A moment bootstrap for the spinless t–V model on the diamond lattice at n = 1/2

Spinless fermions move on an infinite three-dimensional lattice with sites A and B in each cell. Each cell's bonds, with the far end's cell offset in brackets, are A–B, B–A(1,0,0), B–A(0,1,0), B–A(0,0,1). Each site has four bonds.

  H = Σ_bonds [−t T_ij + V q_i q_j],

with T_ij = c†_i c_j + h.c. and q_i = n_i − ½. Here t = 1 and V = 2. There are n = 1/2 fermions per site, or 1 per cell, and e is the ground-state energy per site. Which families of operators raise the lower bound on e most?

Bounds on e are rounded outwards (lower ones down, upper ones up), and a tiny safety margin can shift even round values. Gaps and percentages come from the rounded bounds.

For any operators O_a, the matrix ⟨O_a† O_b⟩ is positive semidefinite. The expectation values (moments) of a ground state averaged over the symmetries of H, particle–hole included, obey this. So the least energy of all symmetric moments that do, and that have the given density, is a lower bound, which a sum of squares certifies. Sites are named by position, so B100 is site B of cell (1,0,0). The equation of motion
  [c(A111), H] = −[c(B011) + c(B101) + c(B110) + c(B111)] + 2 [q(B011) + q(B101) + q(B110) + q(B111)] c(A111)
suggests which O to try.

Positive density matrices on single bonds, kept throughout, give e ≥ −3.0001. At that optimum the amplitudes g = ⟨c†_i c_j⟩ around a site have Σg² = 4 × 0.500² ≈ 1.000, above Pauli's limit ⟨n⟩(1 − ⟨n⟩) = 0.500 × 0.500 ≈ 0.250. Operators are taken from windows: those of radius 0 to 3, counted in bonds, around the sites A000 B000 A001 hold 3, 11, 33 and 68 sites. Taking as O every c_i and c†_i in the largest window gives −1.9151. With windows of radius 0, 1, 2 and 3 this bound is −2.4143, −1.9533, −1.9257 and −1.9151.

Upper bounds come from trial states. Uncorrelated sites, filled at random, have energy 0. A Hartree–Fock state (densities that differ by up to 0.81 on equivalent sites) gives e ≤ −1.3039. Separate rods holding 19/24 of the bonds, in matrix-product states of bond dimension 50, give e ≤ −1.2266. A gap is the distance from a lower bound to −1.3039, relative to the energy 1.3039 gained over the uncorrelated sites.

Each round now tries every remaining family and keeps the best. One-site operators fill the window of radius 3, and the others that of radius 2, which has 42 bonds. Here a pair i, j is a bond; a triple i, j, k is any three connected sites; l is two bonds from i. Adjoints are included. The 7-site ρ is the density matrix of the sites A001 B001 B010 A011 B100 A101 A110. A ground state also has ⟨[H, O]⟩ = 0, which is tried for number-conserving O of low degree whose equation needs no new moments. Trials above a size limit were skipped. Each entry is the rise of the rounded lower bound, in percent of the distance 0.6112 from −1.9151 to the upper bound, and 0 stands for anything under 0.05.
family | new moments at first | round 1 | round 2
{n_i, c†_i c_j} | 75 | 60.0 | 3.9
c_i c_j | 23 | 0 | 0
q_i c_j | 71 | 89.1 | kept
q_i q_j | 23 | 0 | 0
c_i c_j c_k | 48 | 0 | 0
c_i c_l | 113 | 0 | 0
q_i c_l | 220 | 0 | not tried
7-site ρ | 329 | 63.5 | 0
⟨[H, O]⟩ = 0 | 0 | no equations | 0
Most of what 7-site ρ offered in round 1 is also supplied by q_i c_j. Most of what {n_i, c†_i c_j} offered in round 1 is also supplied by q_i c_j.

In the ladder each row adds to those above it. The last columns are some uncertified means at one optimum. Sums and limits use their unrounded values.
added | moments | largest matrix | seconds for this solve alone | lower bound | gap | T_ij | q_i q_j | Σg² | Pauli's limit
bonds only | 2 | 2 | <0.1 | −3.0001 | 130% | 1.000 | −0.250 | 1.000 | 0.250
c_i | 17 | 68 | <0.1 | −1.9151 | 47% | 0.458 | −0.250 | 0.209 | 0.250
q_i c_j | 88 | 152 | 0.3 | −1.3707 | 5.1% | 0.333 | −0.176 | 0.111 | 0.250
{n_i, c†_i c_j} | 161 | 153 | 0.7 | −1.3466 | 3.3% | 0.323 | −0.175 | 0.105 | 0.250
all the others at once | 1001 | 350 | 14 | −1.3381 | 2.6% | 0.319 | −0.175 | 0.102 | 0.250

From the bound −1.3466 after round 2, leaving out c_i costs 0.2018; q_i c_j costs 0.2018; {n_i, c†_i c_j} costs 0.0241.

The gap 0.0342 of the best bound splits among the terms of H by the difference of their uncertified means:
term | coefficient per site | mean in the bound | in the best trial state | part of the gap
T_ij | −2 | 0.3191 | 0.2810 | 0.076
q_i q_j | 4 | −0.1750 | −0.1855 | −0.042

Result: −1.3381 ≤ e ≤ −1.3039, a gap of 2.6%.